Kerr modes with pair creation on an infinite zigzag ladder

The a are boson annihilation operators, with no limit on the numbers n = a†a. H is the sum of h over all shifts of the site numbers by multiples of 2. Enclose the ground-state energy per cell, e₀, for
  (a) h = a₁†a₁ − 4a₂†a₂ + 2a₁†²a₁² + a₂†²a₂² − (3a₁a₂ + 6a₁a₃ + a₂a₃ + 6a₂a₄ + h.c.)
  (b) h = a₁†a₁ + a₂†a₂ + a₁†²a₁² + a₂†²a₂² − (6a₁a₂ + 3a₁a₃ + 4a₂a₃ + 6a₂a₄ + h.c.)
  (c) h = a₁†a₁ − 8a₂†a₂ + a₁†²a₁² + a₂†²a₂² − (2a₁a₂ + 4a₁a₃ + 2a₂a₃ + 4a₂a₄ + h.c.)
  (d) h = a₁†²a₁² + a₂†²a₂² − (4a₁a₂ + 3a₁a₃ + 4a₂a₃ + 4a₂a₄ + h.c.)

(a) With |A|² = A†A, put each term that changes the n's into a square:
  (1/2)|3a₁ − 2a₂†|² = 2 + (9/2)a₁†a₁ + 2a₂†a₂ − (3a₁a₂ + h.c.)
  6|a₁ − a₃†|² = 6 + 6a₁†a₁ + 6a₃†a₃ − (6a₁a₃ + h.c.)
  (1/12)|3a₂ − 4a₃†|² = 4/3 + (3/4)a₂†a₂ + (4/3)a₃†a₃ − (a₂a₃ + h.c.)
  6|a₂ − a₄†|² = 6 + 6a₂†a₂ + 6a₄†a₄ − (6a₂a₄ + h.c.)
Since a†²a² = n(n − 1), what is left, up to shifts, is −46/3 and a function of each whole number n:
  2n₁(n₁ − 1) − (101/6)n₁ ≥ −265/6, at n₁ = 5
  n₂(n₂ − 1) − (75/4)n₂ ≥ −195/2, at n₂ = 10
The squares are nonnegative, so adding all this gives e₀ ≥ −157.

For an upper bound, take coherent states with α = (2, 3) in every cell, which replace each a and a† by its α. Then ⟨h⟩ = 4 − 4·9 + 2·16 + 81 − 6·6 − 12·4 − 2·6 − 12·9 = −123.

Hence −157 ≤ e₀ ≤ −123, a gap of 28% of the trial energy's depth below the vacuum (at 0).

(b) Take
  (3/10)|5a₁ − 4a₂†|² = 24/5 + (15/2)a₁†a₁ + (24/5)a₂†a₂ − (6a₁a₂ + h.c.)
  3|a₁ − a₃†|² = 3 + 3a₁†a₁ + 3a₃†a₃ − (3a₁a₃ + h.c.)
  4|a₂ − a₃†|² = 4 + 4a₂†a₂ + 4a₃†a₃ − (4a₂a₃ + h.c.)
  6|a₂ − a₄†|² = 6 + 6a₂†a₂ + 6a₄†a₄ − (6a₂a₄ + h.c.)
What is left, up to shifts, is −89/5 and
  n₁(n₁ − 1) − (33/2)n₁ ≥ −153/2, at n₁ = 9
  n₂(n₂ − 1) − (99/5)n₂ ≥ −108, at n₂ = 10
So e₀ ≥ −2023/10 = −202.3.

For an upper bound, take coherent states with α = (2.8, 3.2) in every cell. Then ⟨h⟩ = 7.84 + 10.24 + 61.4656 + 104.8576 − 12·8.96 − 6·7.84 − 8·8.96 − 12·10.24 = −164.7168.

Hence −202.3 ≤ e₀ ≤ −164.7168, a gap of 23% of the trial energy's depth below the vacuum (at 0).

(c) Take
  (1/6)|4a₁ − 3a₂†|² = 3/2 + (8/3)a₁†a₁ + (3/2)a₂†a₂ − (2a₁a₂ + h.c.)
  4|a₁ − a₃†|² = 4 + 4a₁†a₁ + 4a₃†a₃ − (4a₁a₃ + h.c.)
  2|a₂ − a₃†|² = 2 + 2a₂†a₂ + 2a₃†a₃ − (2a₂a₃ + h.c.)
  4|a₂ − a₄†|² = 4 + 4a₂†a₂ + 4a₄†a₄ − (4a₂a₄ + h.c.)
What is left, up to shifts, is −23/2 and
  n₁(n₁ − 1) − (35/3)n₁ ≥ −40, at n₁ = 6
  n₂(n₂ − 1) − (39/2)n₂ ≥ −105, at n₂ = 10
So e₀ ≥ −313/2 = −156.5.

For an upper bound, take coherent states with α = (2.5, 3) in every cell. Then ⟨h⟩ = 6.25 − 8·9 + 39.0625 + 81 − 4·7.5 − 8·6.25 − 4·7.5 − 8·9 = −127.6875.

Hence −156.5 ≤ e₀ ≤ −127.6875, a gap of 23% of the trial energy's depth below the vacuum (at 0).

(d) Take
  4|a₁ − a₂†|² = 4 + 4a₁†a₁ + 4a₂†a₂ − (4a₁a₂ + h.c.)
  3|a₁ − a₃†|² = 3 + 3a₁†a₁ + 3a₃†a₃ − (3a₁a₃ + h.c.)
  4|a₂ − a₃†|² = 4 + 4a₂†a₂ + 4a₃†a₃ − (4a₂a₃ + h.c.)
  4|a₂ − a₄†|² = 4 + 4a₂†a₂ + 4a₄†a₄ − (4a₂a₄ + h.c.)
What is left, up to shifts, is −15 and
  n₁(n₁ − 1) − 14n₁ ≥ −56, at n₁ = 7
  n₂(n₂ − 1) − 16n₂ ≥ −72, at n₂ = 8
So e₀ ≥ −143.

For an upper bound, take coherent states with α = (2.6, 2.8) in every cell. Then ⟨h⟩ = 45.6976 + 61.4656 − 8·7.28 − 6·6.76 − 8·7.28 − 8·7.84 = −112.5968.

Hence −143 ≤ e₀ ≤ −112.5968, a gap of 27% of the trial energy's depth below the vacuum (at 0).